A bulk donor with Rashba coupling, in a Zeeman field

In effective atomic units, H = ½p² + 0.6(σ_xp_y − σ_yp_x) − σ_z − 1/r, with Pauli matrices σ. Enclose E, the lowest level with J_z = L_z + σ_z/2 = 3/2 and odd parity in z, in the 3D continuum.

Bounds, including intermediate ones, are rounded outwards (lower ones down, upper ones up). Gaps and percentages come from the printed numbers.

Without the attraction, H₀ has the lowest band ½p² − √((0.6p_y)² + (0.6p_x)² + 1²). At its minimum the spin lies along the field, and the energy is E₀ = −1.

Absorbing the coupling into a matrix gauge field costs at most (0.36 + 0.36)/2, so the diamagnetic inequality in z > 0 gives E ≥ −0.125 − 0.36 − 1 = −1.485. Giving 0.325p² to the attraction puts its lowest level in this sector, n = 3, at −(1/18)/0.65. Then the band of H₀ − 0.325p² starts at −0.6²/0.7 − 0.35·1²/0.72 ≥ −1.00040. Together, E ≥ −1.08588. From above, the trial function r² e^(−λr) with nℓ, m, spin = 3d, 1, ↑ has ⟨H⟩ = 0.5λ² − (1/3)λ − 1, and λ = 0.33 gives E ≤ −1.05555.

To prove E ≥ ε, show that H − ε has no negative eigenvalue. For a share t of the kinetic energy, write H − ε = [t(p² + λ²)/2 − 1/r] + W. The bracket is diagonal in the Sturmians, which are Coulomb functions with the common exponent λ and ⟨1/r⟩ = 1. Its entries are tλn − 1, with n = radial nodes + ℓ + 1, so only the first few are negative. If W ≥ 0, then W ≥ WP(PWP)⁻¹PW for any projector P (Aronszajn), and with P on a few Sturmians that leaves a finite matrix. For one function φ, with w = ⟨s, Wφ⟩ on each Sturmian s, the determinant changes sign, so that one negative eigenvalue is lifted, if ⟨φ, Wφ⟩ + Σw²/(tλn − 1) < 0. Sturmians left out of a table have w = 0.

Take t = 0.66, λ = 0.5 and ε = −1.085. Then the band of H₀ − 0.33p² starts at −0.6²/0.68 − 0.34·1²/0.72 = −613/612. That is at least ε + tλ²/2 = −1.0025, so W ≥ 0. For the single Sturmian φ with nℓ, m, spin = 3d, 1, ↑,
  Wφ = [0.51/r + 0.96 + 0.6(σ_xp_y − σ_yp_x) − σ_z]φ.
The table has each operator's element between s and φ at λ = 1. By scaling, w is their sum with the weights 0.96/0.5 = 1.92, 0.6 and −1/0.5 = −2, plus 0.51 for s = φ.
s (nℓ, m, spin) | overlap | σ_xp_y − σ_yp_x | σ_z | w | tλn − 1 | w²/(tλn − 1)
3d, 1, ↑ | 3 | 0 | 3 | 0.2700 | −0.01 | −7.290
4d, 1, ↑ | −√6/2 | 0 | −√6/2 | 0.09798 | 0.32 | 0.03000
4f, 2, ↓ | 0 | −√6 | 0 | −1.470 | 0.32 | 6.753
The last column and ⟨φ, Wφ⟩ = 0.2700 add up to −0.24 < 0. That lifts the bracket's only negative entry, so E ≥ −1.085.

Now P takes all Sturmians with n ≤ N. The upper bound is Rayleigh–Ritz's in the same shells, with its own λ, and both are checked in interval arithmetic.
N | functions | λ | t | lower | upper | gap/binding | seconds, given λ
3 | 1 | 0.5 | 0.66 | −1.085 | −1.055 | 0.43 | 0.01
4 | 3 | 0.5 | 0.57 | −1.0713 | −1.0690 | 0.033 | 0.009
5 | 6 | 0.45 | 0.666 | −1.07056 | −1.06988 | 0.0097 | 0.01
7 | 15 | 0.5 | 0.56 | −1.070160 | −1.0701359 | 3.4e-4 | 0.009
9 | 28 | 0.6 | 0.38 | −1.07014311 | −1.07014258 | 7.6e-6 | 0.01
12 | 55 | 0.6 | 0.38 | −1.0701426896 | −1.0701426871 | 3.6e-8 | 0.01
The binding energy obeys 0.0701426871 ≤ E₀ − E ≤ 0.0701426896, and relative gaps use its lower end. The earlier lower bounds fall short of the best upper one by 591% (diamagnetic inequality), 22% (shared kinetic energy) and 21% (one-function projection).

Perturbation theory from −1/18 adds −1 at first order, and −0.72 (ℓ = 3) at second order. Its total, −1.776, is below the best lower bound by 1010% of the binding energy.

Keeping only the lowest angular momenta, at N = 7 and the same λ, with t searched afresh:
max ℓ | its weight in ψ at N = 12 (uncertified) | lower | upper
2 | 0.9778 | −1.085 | −1.055
3 | 0.0090 | −1.07078 | −1.06924
4 | 0.0130 | −1.07064 | −1.06995
5 | 1.1e-4 | −1.070161 | −1.070125

The best Ritz function's moments (uncertified), with the first trial's in brackets, are ⟨1/r⟩ ≈ 0.139 (0.110), ⟨r⟩ ≈ 8.39 (10.6), ⟨σ_xp_y − σ_yp_x⟩ ≈ −0.0633 (0) and ⟨σ_z⟩ ≈ 0.982 (1.00).

Other levels, bounded the same way:
sector | level | lower | upper | level − E ≥ | ≤
J_z = 1/2, even in z | 1 | −1.590277 | −1.590276 | −0.520135 | −0.520133
J_z = −1/2, even in z | 1 | −1.185685 | −1.185684 | −0.115543 | −0.115541
J_z = 3/2, even in z | 1 | −1.168396 | −1.168395 | −0.098254 | −0.098252

Varying a factor on the coupling, which leaves E₀ the same:
factor | binding at least | at most
0.3 | 0.056583 | 0.056584
0.7 | 0.061745 | 0.061746
1 | 0.070142 | 0.070143
1.4 | 0.095289 | 0.095290